BeHe₂⁷⁺ as an isosceles triangle with an apex of 90°: a two-sided bound from Temple's inequality, with the next level bounded by Sturmians

An electron moves around these fixed nuclei, with positions (x, y, z) in bohr:
  1: charge 4 at (−0.099, 0, 0)
  2: charge 2 at (0.396, 0.495, 0)
  3: charge 2 at (0.396, −0.495, 0)
E is the ground-state energy. In atomic units, without the constant repulsion between the nuclei, H = −∇²/2 + V, where V is the sum over the nuclei of −(charge)/(distance from the nucleus). Write Δ for ∇².
A variational calculation with many Gaussians gives E ≈ −13.911 (computed). It guides the search, but the proof does not rely on it. The task is to bound E from both sides, without a basis set. Proved bounds are rounded outwards at each step, and the window comes from the printed bounds.

Let E₁ be the next level among states that are even in y and z, as the lowest one is. On these states (H − E)(H − E₁) ≥ 0, as no level lies between. For a trial state with mean ⟨H⟩ < E₁ and variance σ² = ⟨H²⟩ − ⟨H⟩², that gives
  ⟨H⟩ − σ²/(E₁ − ⟨H⟩) ≤ E ≤ ⟨H⟩ (Temple's inequality).
E₁ may be replaced by a proved lower bound that is still above ⟨H⟩, but not by a variational estimate, which is too high. So first bound E₁ from below.

Let T = (k² − ∇²)/2. By the Birman–Schwinger principle, H has as many levels below −k²/2 as −kT⁻¹V has eigenvalues above k. For one nucleus of charge Z, that operator's eigenvalues are Z/n, and its eigenfunctions are the Sturmians of shell n, which are hydrogen-like orbitals that all have the exponent k. Keep the shells n ≤ N on each nucleus, and raise its other eigenvalues to Z/(N + 1). In the inner product ⟨f|T|g⟩, that gives
  −kT⁻¹V ≤ C + F,
where the number C is the sum of Z/(N + 1) over the nuclei, and F is the sum of Z(1/n − 1/(N + 1)) times the projection on each shell that is kept. F has finite rank, so its eigenvalues are those of a small matrix of the Sturmians' overlaps. These are polynomials times exponentials, such as (1 + kR) exp(−kR) for two 1s Sturmians a distance R apart. If C plus F's second largest eigenvalue on these states is at most k, then E₁ ≥ −k²/2. Each step tries one more shell on each group of nuclei, up to N = 3, and keeps the best if it gains enough. Here are the smallest such k, rounded up, as shells are added, where N is listed for the groups of nuclei {1} and {2, 3}:
  N | size of the matrix | C | k | F's two largest eigenvalues | −k²/2, rounded down
  1, 1 | 2 | 4.000 | 4.97 | 2.074, 0.969 | −12.4
  2, 1 | 4 | 3.333 | 4.6 | 2.761, 1.266 | −10.6
  1, 2 | 5 | 3.333 | 4.57 | 2.351, 1.236 | −10.5 (kept)
  2, 2 | 7 | 2.667 | 4.23 | 3.089, 1.553 | −9.0 (kept)
  1, 3 | 11 | 3.000 | 4.4 | 2.644, 1.397 | −9.7
  3, 2 | 11 | 2.333 | 4.18 | 3.434, 1.838 | −8.8
  2, 3 | 13 | 2.333 | 4.07 | 3.404, 1.733 | −8.3 (kept)
One more step, not shown, raises the bound by less than 5% of its distance from the computed E, so it is not kept. At k = 4.07, the condition was verified in interval arithmetic, which proves E₁ ≥ −8.3.

Terms that are alike share a coefficient, and are written as sums:
  Σ is over all the nuclei
  Σ_A is over nucleus 1
  Σ_B is over nuclei 2 and 3
  Σ_K is over the pairs (1, 2) and (1, 3), 0.70 apart
  Σ_L is over the pair (2, 3), 0.99 apart
Inside a sum, a is the electron's distance from the first nucleus and b from the second. So |∇a| = 1 and Δa = 2/a, and c = ∇a·∇b is the cosine of the angle between the directions to the two nuclei. Also r² = x² + y² + z².

Now take ψ = P, with P a combination of Slater-like functions, so that Hψ = VP − ΔP/2. The variance is the mean square of Hψ/ψ − ⟨H⟩, the deviation of the local energy. The tables of regions show where that is large, but do not steer the search. Each round scans a fixed list of functions, with exponents and constants sized from the variational calculation, skipping any that are nearly combinations of those in use. Of the candidates that do not raise ⟨H⟩ too far, it keeps the one that gives the least σ². The others shown are sampled afterwards, favouring a low σ² or ⟨H⟩ but leaving out near-ties with the one kept. These rounds are only computed, and the last state is then treated rigorously.

Using the computed E, draw an exponent at random near 0.9√(−2E), and round it. Start with equal orbitals on all the nuclei, P = Σ(exp(−5a)).
Then ⟨H⟩ ≈ −10.71 and σ² ≈ 130. Temple's correction is about 130/2.4 ≈ 54.

Round 1. The variance comes from these regions:
  region | probability | share of σ² | mean deviation there
  within 0.2 of nucleus 1 | 10% | 2% | −2
  within 0.2 of nucleus 2 or 3 | 18% | 85% | 15
  in between | 60% | 11% | −3.2
  over 0.5 from every nucleus | 12% | 2% | −4.2
Some of the candidates have these Laplacians:
  f = Σ_A(a exp(−5a)), Δf = Σ_A((2/a − 20 + 25a) exp(−5a)).
  f = Σ_L((a + b) exp(−2.5a − 2.5b)), Δf = Σ_L((2/a − 5(a + b)/a + 2/b − 5(a + b)/b − 10(1 + c) + 12.5(1 + c)(a + b)) exp(−2.5a − 2.5b)).
  f = Σ_B(exp(−10a)), Δf = Σ_B((100 − 20/a) exp(−10a)).
  f = Σ_K(exp(−4a − b)), Δf = Σ_K((−8/a − 2/b + 17 + 8c) exp(−4a − b)).
  f = y² exp(−10√(0.1 + r²)), Δf = (2 + 100r²y²/(0.1 + r²) + 10r²y²/((0.1 + r²)√(0.1 + r²)) − 70y²/√(0.1 + r²)) exp(−10√(0.1 + r²)).
With the coefficients that minimize σ² for each of the 90 candidates, the results include:
  function | its coefficient | ⟨H⟩ | σ²
  Σ_A(a exp(−5a)) | 4.5 | −12.471 | 64.4
  Σ_L((a + b) exp(−2.5a − 2.5b)) | 33 | −11.048 | 15.2
  Σ_B(exp(−10a)) | −0.46 | −11.916 | 31.6
  Σ_K(exp(−4a − b)) | 19 | −13.868 | 0.987
  y² exp(−10√(0.1 + r²)) | 210 | −10.962 | 104
Keep Σ_K(exp(−4a − b)). Rounded, P = Σ(exp(−5a)) + 20 Σ_K(exp(−4a − b)).
Then ⟨H⟩ ≈ −13.87 and σ² ≈ 0.99. Temple's correction is about 0.99/5.6 ≈ 0.18.

Round 2. The variance comes from these regions:
  region | probability | share of σ² | mean deviation there
  within 0.2 of nucleus 1 | 23% | 48% | 0.8
  within 0.2 of nucleus 2 or 3 | 1% | 5% | −1.2
  in between | 64% | 41% | −0.1
  over 0.5 from every nucleus | 12% | 6% | −0.7
Some of the candidates have these Laplacians:
  f = Σ_K((a + b) exp(−2.5a − 2.5b)), Δf = Σ_K((2/a − 5(a + b)/a + 2/b − 5(a + b)/b − 10(1 + c) + 12.5(1 + c)(a + b)) exp(−2.5a − 2.5b)).
  f = y² exp(−5√(0.3 + r²))/(0.3 + r²), Δf = (2/(0.3 + r²) − 35y²/((0.3 + r²)√(0.3 + r²)) − 14y²/(0.3 + r²)² + 25r²y²/(0.3 + r²)² + 25r²y²/((0.3 + r²)²√(0.3 + r²)) + 8r²y²/(0.3 + r²)³) exp(−5√(0.3 + r²)).
  f = Σ_K(exp(−5a − 2.5b)), Δf = Σ_K((−10/a − 5/b + 31.25 + 25c) exp(−5a − 2.5b)).
  f = Σ_B(a exp(−15a)), Δf = Σ_B((2/a − 60 + 225a) exp(−15a)).
With the coefficients that minimize σ² for each of the 89 candidates, the results include:
  function | its coefficient | ⟨H⟩ | σ²
  Σ_B(exp(−10a)) | −0.27 | −13.880 | 0.857
  Σ_K((a + b) exp(−2.5a − 2.5b)) | 3.1 | −13.899 | 0.492
  y² exp(−5√(0.3 + r²))/(0.3 + r²) | 12 | −13.874 | 0.926
  Σ_L((a + b) exp(−2.5a − 2.5b)) | 8.4 | −13.889 | 0.508
  Σ_K(exp(−5a − 2.5b)) | −7.6 | −13.893 | 0.473
  Σ_B(a exp(−15a)) | 1.1 | −13.869 | 0.966
Keep Σ_K(exp(−5a − 2.5b)). Rounded, P = Σ(exp(−5a)) + 20 Σ_K(exp(−4a − b)) − 8 Σ_K(exp(−5a − 2.5b)).
Then ⟨H⟩ ≈ −13.890 and σ² ≈ 0.48. Temple's correction is about 0.48/5.6 ≈ 0.086.

Round 3. The variance comes from these regions:
  region | probability | share of σ² | mean deviation there
  within 0.2 of nucleus 1 | 22% | 38% | 0.2
  within 0.2 of nucleus 2 or 3 | 1% | 16% | −1.4
  in between | 64% | 43% | within ±0.05
  over 0.5 from every nucleus | 13% | 3% | −0.20
Some of the candidates have these Laplacians:
  f = Σ_A(exp(−5a)), Δf = Σ_A((25 − 10/a) exp(−5a)).
  f = Σ_L(ab exp(−2.5a − 2.5b)), Δf = Σ_L((2a/b + 2b/a − 5a(2 + c) − 5b(2 + c) + 2c + 12.5ab(1 + c)) exp(−2.5a − 2.5b)).
  f = Σ_K((b − a) exp(−5b)), Δf = Σ_K((−2/a + 2/b − 20 + 10a/b − 25a + 25b + 10c) exp(−5b)).
  f = exp(−10√(0.1 + r²)), Δf = (100r²/(0.1 + r²) + 10r²/((0.1 + r²)√(0.1 + r²)) − 30/√(0.1 + r²)) exp(−10√(0.1 + r²)).
With the coefficients that minimize σ² for each of the 88 candidates, the results include:
  function | its coefficient | ⟨H⟩ | σ²
  Σ_A(exp(−5a)) | 1.5 | −13.8865 | 0.401
  Σ_L(ab exp(−2.5a − 2.5b)) | 6.3 | −13.9010 | 0.415
  Σ_K((b − a) exp(−5b)) | 0.78 | −13.9085 | 0.102
  exp(−10√(0.1 + r²)) | −15 | −13.8977 | 0.233
Keep Σ_K((b − a) exp(−5b)). Rounded, P = Σ(exp(−5a)) + 5.5 Σ_K(exp(−4a − b)) − 3 Σ_K(exp(−5a − 2.5b)) + 0.78 Σ_K((b − a) exp(−5b)).
Then ⟨H⟩ ≈ −13.909 and σ² ≈ 0.10. Temple's correction is about 0.10/5.6 ≈ 0.018.

Round 4. The variance comes from these regions:
  region | probability | share of σ² | mean deviation there
  within 0.2 of nucleus 1 | 21% | 39% | 0.05
  within 0.2 of nucleus 2 or 3 | 2% | 20% | 0.6
  in between | 64% | 34% | −0.01
  over 0.5 from every nucleus | 13% | 7% | −0.11
Some of the candidates have these Laplacians:
  f = Σ_L(exp(−2.5a − 2.5b)), Δf = Σ_L((−5/a − 5/b + 12.5(1 + c)) exp(−2.5a − 2.5b)).
  f = Σ_L((a − b)² exp(−2.5a − 2.5b)), Δf = Σ_L((4(a − b)/a − 5(a − b)²/a − 4(a − b)/b − 5(a − b)²/b + 4(1 − c) + 12.5(1 + c)(a − b)²) exp(−2.5a − 2.5b)).
  f = Σ_K((a² − b²) exp(−15a)), Δf = Σ_K((−90a + 30b²/a + 225a² − 225b² + 60bc) exp(−15a)).
  f = Σ_A(a² exp(−5a)), Δf = Σ_A((6 − 30a + 25a²) exp(−5a)).
  f = Σ_A(exp(−10a)), Δf = Σ_A((100 − 20/a) exp(−10a)).
With the coefficients that minimize σ² for each of the 87 candidates, the results include:
  function | its coefficient | ⟨H⟩ | σ²
  Σ_L(exp(−2.5a − 2.5b)) | 0.52 | −13.9097 | 0.0920
  Σ_L((a − b)² exp(−2.5a − 2.5b)) | −2.4 | −13.9101 | 0.0487
  Σ_K((a² − b²) exp(−15a)) | −0.069 | −13.9085 | 0.0610
  Σ_A(a² exp(−5a)) | 0.48 | −13.9086 | 0.0964
  Σ_A(exp(−10a)) | 0.11 | −13.9082 | 0.0630
Keep Σ_L((a − b)² exp(−2.5a − 2.5b)). Rounded, P = Σ(exp(−5a)) + 4 Σ_K(exp(−4a − b)) − 2.3 Σ_K(exp(−5a − 2.5b)) + 0.65 Σ_K((b − a) exp(−5b)) − 2.4 Σ_L((a − b)² exp(−2.5a − 2.5b)).
Then ⟨H⟩ ≈ −13.9100 and σ² ≈ 0.049. Temple's correction is about 0.049/5.6 ≈ 0.0088.

Round 5. The variance comes from these regions:
  region | probability | share of σ² | mean deviation there
  within 0.2 of nucleus 1 | 21% | 23% | 0.12
  within 0.2 of nucleus 2 or 3 | 2% | 28% | 0.1
  in between | 64% | 46% | −0.03
  over 0.5 from every nucleus | 13% | 3% | −0.04
Some of the candidates have these Laplacians:
  f = Σ_L((a − b) exp(−5a) + (b − a) exp(−5b)), Δf = Σ_L((2/a − 2/b − 20 + 10b/a + 25a − 25b + 10c) exp(−5a) + (−2/a + 2/b − 20 + 10a/b − 25a + 25b + 10c) exp(−5b)).
  f = Σ_K((b² − a²) exp(−15b)), Δf = Σ_K((30a²/b − 90b − 225a² + 60ac + 225b²) exp(−15b)).
  f = Σ_B(a exp(−10a)), Δf = Σ_B((2/a − 40 + 100a) exp(−10a)).
With the coefficients that minimize σ² for each of the 86 candidates, the results include:
  function | its coefficient | ⟨H⟩ | σ²
  Σ_L(exp(−2.5a − 2.5b)) | 0.26 | −13.9105 | 0.0441
  Σ_L((a − b) exp(−5a) + (b − a) exp(−5b)) | 0.14 | −13.9105 | 0.0377
  Σ_K((b² − a²) exp(−15b)) | −0.016 | −13.9101 | 0.0475
  Σ_B(a exp(−10a)) | −0.045 | −13.9101 | 0.0482
  Σ_K((a² − b²) exp(−15a)) | −0.027 | −13.9099 | 0.0418
Keep Σ_L((a − b) exp(−5a) + (b − a) exp(−5b)). Rounded, P = Σ(exp(−5a)) + 3.8 Σ_K(exp(−4a − b)) − 2.2 Σ_K(exp(−5a − 2.5b)) + 0.5 Σ_K((b − a) exp(−5b)) − 2 Σ_L((a − b)² exp(−2.5a − 2.5b)) + 0.144 Σ_L((a − b) exp(−5a) + (b − a) exp(−5b)).
Then ⟨H⟩ ≈ −13.9105 and σ² ≈ 0.038. Temple's correction is about 0.038/5.6 ≈ 0.0068.
One more round finds a smaller σ², but it is below the search's preset floor on σ², so that state is not kept, and the search stops.

For the last state kept, integration with interval arithmetic on boxes, with separate bounds at the nuclei and far away, gives −13.91106 ≤ ⟨H⟩ ≤ −13.90993 and σ² ≤ 0.0384. Temple's correction is at most 0.0384/5.60 ≤ 0.00686, which proves −13.91792 ≤ E ≤ −13.90993, a window of 0.0080.